Three-index conditions on a few orbitals: HSO with O–S–H at 165°, (9e, 7o)

The model geometry is Cs, with these bond lengths in Å: S–O 1.52; S–H 1.38. Angle: H–S–O 104°. From there the angle O–S–H is set to 165°. H is the Coulomb Hamiltonian of 9 electrons in the 7 natural orbitals of a ²A″ CASSCF/cc-pVDZ solution, with 8 inner orbitals (7 a′, 1 a″) kept full. This finite model is defined by its integrals in double precision, and its lower bounds say nothing about the continuum.

Orbitals (Cs labels; main atomic weights; outer means beyond the valence shells):
1 (a′): on S; S 3s 51%, S 3p 35%
2 (a′): mixed; O 2p 70%, S 3p 19%
3 (a″): π(S–O); O 2p 54%, S 3p 45%
4 (a′): σ(S–O); O 2p 63%, S 3p 23%
5 (a″): π*(S–O); S 3p 55%, O 2p 44%
6 (a′): σ*(S–O, S–H); O 2p 35%, S 3p 27%, S 3s 16%
7 (a′): partly outer

The determinant Φ with occupations |2222100⟩ and unpaired spins up lies at −472.7566 hartree. E is H's lowest doublet eigenvalue, in millihartree (mEh) from there, and −E will be called the correlation energy. On which orbitals must T1 and T2′ be imposed to mend the DQG lower bound?

Energy bounds are rounded outwards (lower ones down, upper ones up). The gaps and percentages that follow come from the printed numbers.

⟨H⟩ is linear in the one- and two-electron density matrices (the moments), so its minimum under conditions that every state obeys is a lower bound, here certified in interval arithmetic. The minimizing moments are called the optimum. With annihilators a, occupations n = a†a and their total N, ⟨B†B⟩ ≥ 0 for any linear combination B of monomials aa (D), a†a† (Q) or a†a (G). For aaa (T1) or a†aa (T2), the three-electron terms cancel in ⟨B†B + BB†⟩ ≥ 0. T2′ is ⟨B†B + CC†⟩ ≥ 0, where C is of type a†aa and B adds single annihilators to it. With S_z = S = 1/2, the sum rules are ⟨X(N↑ − 5)⟩ = ⟨X(N↓ − 4)⟩ = ⟨XS₊⟩ = 0 for X = 1 or a†a.

Full CI (240 ²A″ functions) gives a state Ψ with the leading weights |2222100⟩ 0.937, |2211210⟩ 0.022, |2220120⟩ 0.017, |2121111⟩ 0.0073, |2112201⟩ 0.0056, |2022102⟩ 0.0031 and occupations 1.998, 1.975, 1.968, 1.932, 1.030, 0.073, 0.024. Ψ proves E ≤ −96.119 and is numerically exact, so a lower bound's gap to that is its own slack. DQG gives E ≥ −102.12 in 0.6 s, a gap of 6.001 mEh, or 6.2% of the correlation energy.

Restricted to k orbitals, T1 and T2′ are matrices with one row for each operator, or C(2k,3) + 2k C(2k,2) + 2k rows. The DQG optimum, with (uncertified) occupations 1.995, 1.971, 1.964, 1.925, 1.034, 0.085, 0.026, violates them by over 10⁻⁵ on 2 of the 21 pairs, 21 of the 35 triples and 34 of the 35 quadruples of orbitals. An eigenvalue is the least value of a condition's mean square over B with coefficients of norm 1. Each line below adds the conditions on one of the most violated sets to DQG, or on all sets of a size at once, as separate matrices.
orbitals | rows | lowest eigenvalue | E ≥ | DQG gap closed
{2,7} | 32 | −0.0012 | −101.96 | 2.7%
{1,6} | 32 | −0.00012 | −102.12 | 0%
{2,6,7} | 116 | −0.0021 | −101.60 | 8.7%
{2,5,7} | 116 | −0.0017 | −101.92 | 3.3%
{2,3,7} | 116 | −0.0016 | −101.91 | 3.5%
{2,4,6,7} | 288 | −0.0035 | −100.93 | 20%
{2,3,5,7} | 288 | −0.0029 | −101.75 | 6.2%
{1,2,6,7} | 288 | −0.0025 | −101.17 | 16%
{3,4,5,6} | 288 | −0.0022 | −102.03 | 1.5%
all pairs | 672 | – | −101.96 | 2.7%
all triples | 4060 | – | −101.42 | 12%

Now grow the best of those quadruples, 2 [mixed], 4 [σ(S–O)], 6 [σ*(S–O, S–H)] and 7 [partly outer], by adding each time the orbital that exposes the lowest eigenvalue. The DQG optimum violates T1 on the set. Take B₁ = a₇↓a₄↓a₂↑ and B₂ = a₇↑a₄↓a₂↓ (braces are anticommutators).
rounded mean of | Ψ | DQG
{B₁†, B₁} = n₂↑n₄↓n₇↓ + (1−n₂↑)(1−n₄↓)(1−n₇↓) = 1 − n₂↑ − n₄↓ − n₇↓ + n₂↑n₄↓ + n₂↑n₇↓ + n₄↓n₇↓ | 0.0080 | 0.0069
{B₂†, B₂} = n₂↓n₄↓n₇↑ + (1−n₂↓)(1−n₄↓)(1−n₇↑) | 0.0072 | 0.0046
{B₁†, B₂} = [n₄↓ + (1−n₄↓)]a†₂↑a†₇↓a₇↑a₂↓ = a†₂↑a†₇↓a₇↑a₂↓ | −0.0067 | −0.0068
In the last column the cross term's size exceeds the Cauchy–Schwarz limit √(0.0069×0.0046) = 0.0056. For B = B₁ + B₂, ⟨B†B + BB†⟩ = 0.0069 + 0.0046 − 2×0.0068 = −0.0021, against 0.0018 in Ψ.
The DQG optimum violates T2′ on the set. Take B₁ = a†₂↓a₇↑a₄↑ and B₂ = a†₇↓a₇↑a₆↑.
rounded mean of | Ψ | DQG
{B₁†, B₁} = (1−n₂↓)n₄↑n₇↑ + n₂↓(1−n₄↑)(1−n₇↑) = n₂↓ − n₂↓n₄↑ − n₂↓n₇↑ + n₄↑n₇↑ | 0.0346 | 0.0403
{B₂†, B₂} = n₆↑n₇↑(1−n₇↓) + (1−n₆↑)(1−n₇↑)n₇↓ | 0.0057 | 0.0043
{B₁†, B₂} = [n₇↑ + (1−n₇↑)]a†₄↑a†₇↓a₆↑a₂↓ = a†₄↑a†₇↓a₆↑a₂↓ | −0.0130 | −0.0152
In the last column the cross term's size exceeds the Cauchy–Schwarz limit √(0.0403×0.0043) = 0.0132. For B = B₁ + 3B₂, ⟨B†B + BB†⟩ = 0.0403 + 9×0.0043 − 6×0.0152 = −0.0122, against 0.0079 in Ψ. With 288 rows on {2,4,6,7} (1 s), E ≥ −100.93: 20% of the DQG gap is closed.

Adding orbital 1, 3 or 5 would expose an eigenvalue of −0.0021, −0.0011 or −0.0017, so 1 [on S] is next. The previous optimum violates T1 on the enlarged set. For B = a₇↓a₂↓a₁↑, {B†, B} = n₁↑n₂↓n₇↓ + (1−n₁↑)(1−n₂↓)(1−n₇↓) = 1 − n₁↑ − n₂↓ − n₇↓ + n₁↑n₂↓ + n₁↑n₇↓ + n₂↓n₇↓ has the mean 0.0005 in Ψ, but −0.0003 in that optimum.
The previous optimum violates T2′ on the enlarged set. Take B₁ = a†₁↑a₆↓a₄↓ and B₂ = a†₁↑a₆↓a₁↓.
rounded mean of | Ψ | optimum
{B₁†, B₁} = (1−n₁↑)n₄↓n₆↓ + n₁↑(1−n₄↓)(1−n₆↓) = n₁↑ − n₁↑n₄↓ − n₁↑n₆↓ + n₄↓n₆↓ | 0.00145 | 0.00041
{B₂†, B₂} = (1−n₁↑)n₁↓n₆↓ + n₁↑(1−n₁↓)(1−n₆↓) | 0.00076 | 0.00025
{B₁†, B₂} = [(1−n₁↑)n₆↓ − n₁↑(1−n₆↓)]a†₄↓a₁↓ = −(n₁↑ − n₆↓)a†₄↓a₁↓ | 0.00030 | 0.00049
In the last column the cross term's size exceeds the Cauchy–Schwarz limit √(0.00041×0.00025) = 0.00032. For B = B₁ − B₂, ⟨B†B + BB†⟩ = 0.00041 + 0.00025 − 2×0.00049 = −0.00032, against 0.00161 in Ψ. With 580 rows on {1,2,4,6,7} (2.3 s), E ≥ −99.79: 39% of the DQG gap is closed.

Adding orbital 3 or 5 would expose an eigenvalue of −0.0011 or −0.0012, so 5 [π*(S–O)] is next. The previous optimum violates T2′ on the enlarged set. For B = a†₅↓a₇↑a₂↑, {B†, B} = n₂↑(1−n₅↓)n₇↑ + (1−n₂↑)n₅↓(1−n₇↑) = n₅↓ − n₂↑n₅↓ + n₂↑n₇↑ − n₅↓n₇↑ has the mean 0.0011 in Ψ, but −0.0008 in that optimum. With 1,024 rows on {1,2,4,5,6,7} (3.3 s), E ≥ −99.51: 43% of the DQG gap is closed.

Orbital 3 [π(S–O)] comes last. The previous optimum violates T1 on the enlarged set. Take B₁ = a₅↑a₃↓a₁↓, B₂ = a₅↑a₃↓a₂↓, B₃ = a₄↓a₃↓a₃↑ and B₄ = a₆↑a₅↓a₃↓.
rounded mean of | Ψ | optimum
{B₁†, B₁} = n₁↓n₃↓n₅↑ + (1−n₁↓)(1−n₃↓)(1−n₅↑) = 1 − n₁↓ − n₃↓ − n₅↑ + n₁↓n₃↓ + n₁↓n₅↑ + n₃↓n₅↑ | 0.9680 | 0.9655
{B₂†, B₂} = n₂↓n₃↓n₅↑ + (1−n₂↓)(1−n₃↓)(1−n₅↑) | 0.9605 | 0.9566
{B₃†, B₃} = n₃↑n₃↓n₄↓ + (1−n₃↑)(1−n₃↓)(1−n₄↓) | 0.9476 | 0.9441
{B₄†, B₄} = n₃↓n₅↓n₆↑ + (1−n₃↓)(1−n₅↓)(1−n₆↑) | 0.0027 | 0.0023
{B₁†, B₂} = [n₃↓n₅↑ − (1−n₃↓)(1−n₅↑)]a†₁↓a₂↓ = −(1 − n₃↓ − n₅↑)a†₁↓a₂↓ | 0.0005 | 0.0001
{B₁†, B₃} = [n₃↓ + (1−n₃↓)]a†₁↓a†₅↑a₄↓a₃↑ = a†₁↓a†₅↑a₄↓a₃↑ | 0.0007 | 0.0008
{B₁†, B₄} = −[n₃↓ + (1−n₃↓)]a†₁↓a†₅↑a₆↑a₅↓ = −a†₁↓a†₅↑a₆↑a₅↓ | −0.0220 | −0.0242
{B₂†, B₃} = [n₃↓ + (1−n₃↓)]a†₂↓a†₅↑a₄↓a₃↑ = a†₂↓a†₅↑a₄↓a₃↑ | 0.0009 | 0.0011
{B₂†, B₄} = −[n₃↓ + (1−n₃↓)]a†₂↓a†₅↑a₆↑a₅↓ = −a†₂↓a†₅↑a₆↑a₅↓ | −0.0284 | −0.0313
{B₃†, B₄} = −[n₃↓ + (1−n₃↓)]a†₃↑a†₄↓a₆↑a₅↓ = −a†₃↑a†₄↓a₆↑a₅↓ | −0.0310 | −0.0316
For B = B₁ + B₂ + B₃ + 28B₄, the last column gives ⟨B†B + BB†⟩ = 0.9655 + 0.9566 + 0.9441 + 784×0.0023 + 2×0.0001 + 2×0.0008 − 56×0.0242 + 2×0.0011 − 56×0.0313 − 56×0.0316 = −0.2042, against 0.4387 in Ψ.
The previous optimum violates T2′ on the enlarged set. Take B₁ = a†₃↑a₅↓a₄↓ and B₂ = a†₄↑a₅↓a₃↓.
rounded mean of | Ψ | optimum
{B₁†, B₁} = (1−n₃↑)n₄↓n₅↓ + n₃↑(1−n₄↓)(1−n₅↓) = n₃↑ − n₃↑n₄↓ − n₃↑n₅↓ + n₄↓n₅↓ | 0.0217 | 0.0235
{B₂†, B₂} = n₃↓(1−n₄↑)n₅↓ + (1−n₃↓)n₄↑(1−n₅↓) | 0.0010 | 0.0006
{B₁†, B₂} = −[n₅↓ + (1−n₅↓)]a†₄↑a†₄↓a₃↓a₃↑ = −a†₄↑a†₄↓a₃↓a₃↑ | −0.0039 | −0.0049
In the last column the cross term's size exceeds the Cauchy–Schwarz limit √(0.0235×0.0006) = 0.0038. For B = B₁ + 4B₂, ⟨B†B + BB†⟩ = 0.0235 + 16×0.0006 − 8×0.0049 = −0.0061, against 0.0065 in Ψ. With 1,652 rows on {1,2,3,4,5,6,7} (7.7 s), E ≥ −96.436: 95% of the DQG gap is closed, and 0.317 mEh (0.33% of the correlation energy) is left.

Leaving one orbital out loses part of the full gain, from DQG to T1 and T2′ on all orbitals:
orbital | occupation in Ψ | E ≥ | share of the full gain lost
1 [on S] | 1.998 | −99.18 | 48%
2 [mixed] | 1.975 | −101.26 | 85%
3 [π(S–O)] | 1.968 | −99.51 | 54%
4 [σ(S–O)] | 1.932 | −100.11 | 65%
5 [π*(S–O)] | 1.030 | −99.35 | 51%
6 [σ*(S–O, S–H)] | 0.073 | −100.32 | 68%
7 [partly outer] | 0.024 | −101.07 | 82%